Temple's inequality for a Coulomb potential with a 1/r³ core in three dimensions

(a) A particle in three dimensions has H = −∇² + V with V = 1/r³ − 8/r (ħ²/2m = 1). E₀ is its lowest energy. Enclose E₀ from the mean and variance of H in simple states, with a proved bound on the next level.
(b) As in (a), with V = 1/r³ − 12/r.
(c) As in (a), with V = 1/r³ − 20/r.

Bounds are rounded outwards (lower ones down, upper ones up), ρ is rounded down, and energy variances are rounded up. Gaps and percentages come from the rounded numbers as printed.

(a) The ground state has no node, so work among radial states. Here ∇²ψ = ψ″ + 2ψ′/r, with weight r².

Let E₁ be the bottom of the rest of the spectrum in this sector. The Kratzer potential V₀ = 2/r² − 9/r has levels eₙ = −81/(4(n + 2)²). Since
  r³(V − V₀) = r² − 2r + 1 = (r − 1)² ≥ 0
min–max gives E₁ ≥ −9/4.

If E₁ ≥ ρ, then (H − E₀)(H − ρ) ≥ 0, so a state of mean energy η < ρ and variance σ² gives Temple's bounds η − σ²/(ρ − η) ≤ E₀ ≤ η. Take ρ = −9/4.

For ψ = φ = r^(5/2) e^(−3r), (H + 9)ψ = (13/r − 35/(4r²) + 1/r³)φ. Averaging over the normalized φ², ⟨rⁿ⁺¹⟩/⟨rⁿ⟩ = (n + 8)/6, so ⟨1/r⁶⟩ = 324/35, ⟨1/r⁵⟩ = 108/35, ⟨1/r⁴⟩ = 54/35, ⟨1/r³⟩ = 36/35, ⟨1/r²⟩ = 6/7 and ⟨1/r⟩ = 6/7. Then
  (ψ, (H + 9)ψ) = ⟨13/r − 35/(4r²) + 1/r³⟩ = 78/7 − 15/2 + 36/35 = 327/70
  ‖(H + 9)ψ‖² = ⟨169/r² − 455/(2r³) + 1641/(16r⁴) − 35/(2r⁵) + 1/r⁶⟩ = 1014/7 − 234 + 44307/280 − 54 + 324/35 = 6819/280
so η = −9 + 327/70 = −303/70 and σ² = 6819/280 − (327/70)² < 2.54. Thus E₀ ≥ −303/70 − 2.54/(−9/4 + 303/70) = −22613/4074 > −5.56.

So −5.56 ≤ E₀ ≤ −4.32, a gap of 29% of the zero-point energy (4.25). Numerically (uncertified) E₀ ≈ −4.460. On the same scale the lower bound misses it by 26%, and the upper by 3.3%. By Eckart's inequality this state has a squared overlap of at least (ρ − η)/(ρ − E₀) ≥ (291/140)/(−9/4 + 5.56) ≥ 0.62 with the true one.

(b) The Kratzer potential V₀ = 2/r² − 13/r has levels eₙ = −169/(4(n + 2)²). Since
  r³(V − V₀) = r² − 2r + 1 = (r − 1)² ≥ 0
min–max gives E₁ ≥ −169/36.

Take ρ = −19/4.

For ψ = φ = r^(5/2) e^(−4r), (H + 16)ψ = (16/r − 35/(4r²) + 1/r³)φ. Averaging over the normalized φ², ⟨rⁿ⁺¹⟩/⟨rⁿ⟩ = (n + 8)/8, so ⟨1/r⁶⟩ = 16384/315, ⟨1/r⁵⟩ = 4096/315, ⟨1/r⁴⟩ = 512/105, ⟨1/r³⟩ = 256/105, ⟨1/r²⟩ = 32/21 and ⟨1/r⟩ = 8/7. Then
  (ψ, (H + 16)ψ) = ⟨16/r − 35/(4r²) + 1/r³⟩ = 128/7 − 40/3 + 256/105 = 776/105
  ‖(H + 16)ψ‖² = ⟨256/r² − 280/r³ + 1737/(16r⁴) − 35/(2r⁵) + 1/r⁶⟩ = 8192/21 − 2048/3 + 18528/35 − 2048/9 + 16384/315 = 2144/35
so η = −16 + 776/105 = −904/105 and σ² = 2144/35 − (776/105)² < 6.64. Thus E₀ ≥ −904/105 − 6.64/(−19/4 + 904/105) > −10.33.

So −10.33 ≤ E₀ ≤ −8.60, a gap of 24% of the zero-point energy (7.27). Numerically (uncertified) E₀ ≈ −8.727. On the same scale the lower bound misses it by 22%, and the upper by 1.7%. By Eckart's inequality this state has a squared overlap of at least (ρ − η)/(ρ − E₀) ≥ (1621/420)/(−19/4 + 10.33) ≥ 0.69 with the true one.

(c) The Kratzer potential V₀ = 28/(9r²) − 196/(9r) has levels eₙ = −9604/(9(3n + 7)²). Since
  r³(V − V₀ + 6/5) = 6r³/5 + 16r²/9 − 28r/9 + 1 = (r − 2/3)²(6r/5 + 4/5) + (116/45)(r − 1/2)² ≥ 0
min–max gives E₁ ≥ −2401/225 − 6/5 = −2671/225.

Take ρ = −12.

For ψ = φ = r³ e^(−6r), (H + 36)ψ = (28/r − 12/r² + 1/r³)φ. Averaging over the normalized φ², ⟨rⁿ⁺¹⟩/⟨rⁿ⟩ = (n + 9)/12, so ⟨1/r⁶⟩ = 5184/35, ⟨1/r⁵⟩ = 1296/35, ⟨1/r⁴⟩ = 432/35, ⟨1/r³⟩ = 36/7, ⟨1/r²⟩ = 18/7 and ⟨1/r⟩ = 3/2. Then
  (ψ, (H + 36)ψ) = ⟨28/r − 12/r² + 1/r³⟩ = 42 − 216/7 + 36/7 = 114/7
  ‖(H + 36)ψ‖² = ⟨784/r² − 672/r³ + 200/r⁴ − 24/r⁵ + 1/r⁶⟩ = 2016 − 3456 + 17280/7 − 31104/35 + 5184/35 = 288
so η = −36 + 114/7 = −138/7 and σ² = 288 − (114/7)² = 1116/49. Thus E₀ ≥ −138/7 − (1116/49)/(−12 + 138/7) = −68/3 > −22.67.

So −22.67 ≤ E₀ ≤ −19.71, a gap of 21% of the zero-point energy (14.3). Numerically (uncertified) E₀ ≈ −20.166. On the same scale the lower bound misses it by 18%, and the upper by 3.2%. By Eckart's inequality this state has a squared overlap of at least (ρ − η)/(ρ − E₀) ≥ (54/7)/(−12 + 22.67) ≥ 0.72 with the true one.